Exactly solvable pieces for the SU(6) Heisenberg model on the stacked triangular lattice, J = (1, 1)

SU(6) spins, each with six colours, sit on the infinite stacked triangular lattice (identical layers directly above each other). Its 3D cell has one site (A), and A(1,0,0) is A shifted by (1,0,0) cells. Each cell's four bonds form two symmetry classes:
class 1, J₁ = 1: A–A(1,0,0), A–A(0,1,0), A–A(1,−1,0) (in a layer, making sheets)
class 2, J₂ = 1: A–A(0,0,1) (between layers, making chains)
H = Σ J Pᵢⱼ counts each bond once, and Pᵢⱼ swaps two sites' colours. Bound the ground-state energy per site, e.

Decimal bounds are rounded outwards (lower ones down, upper ones up). Gaps and percentages come from the printed numbers.

Let pₖ be the mean of ⟨P⟩ over class k. The classes have 3 and 1 bonds per site, so e = 3p₁ + p₂. An operator inequality on a small piece, averaged over its symmetry copies, constrains p₁ and p₂ in any state. Minimizing e under such constraints gives a lower bound. A piece's sites are numbered as listed. The sum C of all swaps within a set equals Σ (column − row) over the boxes of its Young diagram, which has at most six rows, and subsets' diagrams combine by the Littlewood–Richardson rule. Diagrams are given by row lengths, in the order of the C terms.

Single bonds allow −1 ≤ p₁, p₂ ≤ 1, so e ≥ −4, with the optimum p = (−1, −1).

Stars.
(a) On the eight-arm star {A, A(1,0,0), A(−1,0,0), A(0,1,0), A(0,−1,0), A(0,0,1), A(0,0,−1), A(1,−1,0), A(−1,1,0)}, P₁₂+P₁₃+P₁₄+P₁₅+P₁₆+P₁₇+P₁₈+P₁₉ = C(1…9) − C(2…9) has minimum −5, at [2³,1³] [2³,1,1] (C = −15, −10), [3,2,1⁴] [3,2,1³] (C = −12, −7) and [4,1⁵] [4,1⁴] (C = −9, −4), and next −4. Its bonds 1–2, 1–3, 1–4, 1–5, 1–8, 1–9 (class 1) and 1–6, 1–7 (class 2) give 6p₁ + 2p₂ ≥ −5, which the last optimum's −8 violates.
By (a), e = (1/2)(6p₁ + 2p₂) ≥ −5/2, now at p = (−5/6, 0).

Simplices gain nothing, as p = (−5/6, 0) still satisfies the one inequality kept for these pieces: 3p₁ ≥ −3, from equal weights on the triangle {A, A(1,0,0), A(0,1,0)}.

Complete multipartite pieces gain nothing, as p = (−5/6, 0) still satisfies both inequalities kept for these pieces: 4p₁ ≥ −4, from equal weights on the square {A, A(1,0,0), A(0,1,0), A(1,−1,0)} (opposite corners first); and 2p₁ + 2p₂ ≥ −4, from equal weights on the square {A, A(1,0,1), A(1,0,0), A(0,0,1)} (opposite corners first).

Pieces with weighted inner bonds gain nothing, as p = (−5/6, 0) still satisfies all 13 inequalities kept for these pieces, which aren't listed here.

Trial states give upper bounds.
A group of n sites, antisymmetrized in n colours, has P = −1 inside. Between groups of n and m sites with s colours in common, ⟨P⟩ = s/(nm).
Colour {A, A(−1,0,0), A(0,1,0), A(−1,1,0), A(−2,1,0)} with 1,2,3,4,5 and {A(0,0,1), A(1,0,1), A(−1,0,1), A(0,1,1), A(−1,1,1)} with 1,2,3,4,6, and repeat by (2,0,−1), (1,−2,1) and (0,2,1). Then p₁ = (14 × (−1) + 14 × 4/25 + 2 × 1/5)/30 = −142/375 and p₂ = (8 × 4/25 + 2 × 1/5)/10 = 21/125, so e ≤ −121/125 = −0.968.
Colour {A, A(1,0,0), A(−1,0,0), A(0,−1,0), A(1,−1,0), A(−1,−1,0)} with 1,2,3,4,5,6, and repeat by (2,−1,−1), (1,0,1) and (0,2,0). Then p₁ = (9 × (−1) + 9 × 1/6)/18 = −5/12 and p₂ = 1/6, so e ≤ −13/12 < −1.0833.
Random colours have e = 2/3, and the second state gains 7/4 on that.

Each row keeps the pieces above it, except in the last column. Gaps run from the exact fractions above to the −13/12 of the second state, relative to that gain.
pieces added | inequalities kept for these pieces (the strongest for each left side) | e ≥ | gap | e ≥ from these and single bonds
single bonds | 4 | −4.0000 | 167% | −4.0000
stars | 6 | −2.5000 | 81% | −2.5000
simplices | 1 | −2.5000 | 81% | −4.0000
complete multipartite pieces | 2 | −2.5000 | 81% | −4.0000
pieces with weighted inner bonds | 13 | −2.5000 | 81% | −4.0000
Of the inequalities kept in all rows together, 18 aren't printed above, as no bound in the table needs them.

So −2.5000 ≤ e ≤ −1.0833. With e ≤ −13/12, single bonds and the lettered inequalities force p₁ ≤ −0.027. Separable pairs have p₁ ≥ 0, so there are entangled bonds in class 1.

Varying J₂ alone also uses:
  6p₁ ≥ −5, from equal weights on the six-arm star {A, A(1,0,0), A(−1,0,0), A(0,1,0), A(0,−1,0), A(1,−1,0), A(−1,1,0)}
The bound is then a broken line:
J₂ | optimal p | e ≥
0 to 1 | (−5/6, 0) | −5/2
1 to 2 | (−1/2, −1) | −3/2 − J₂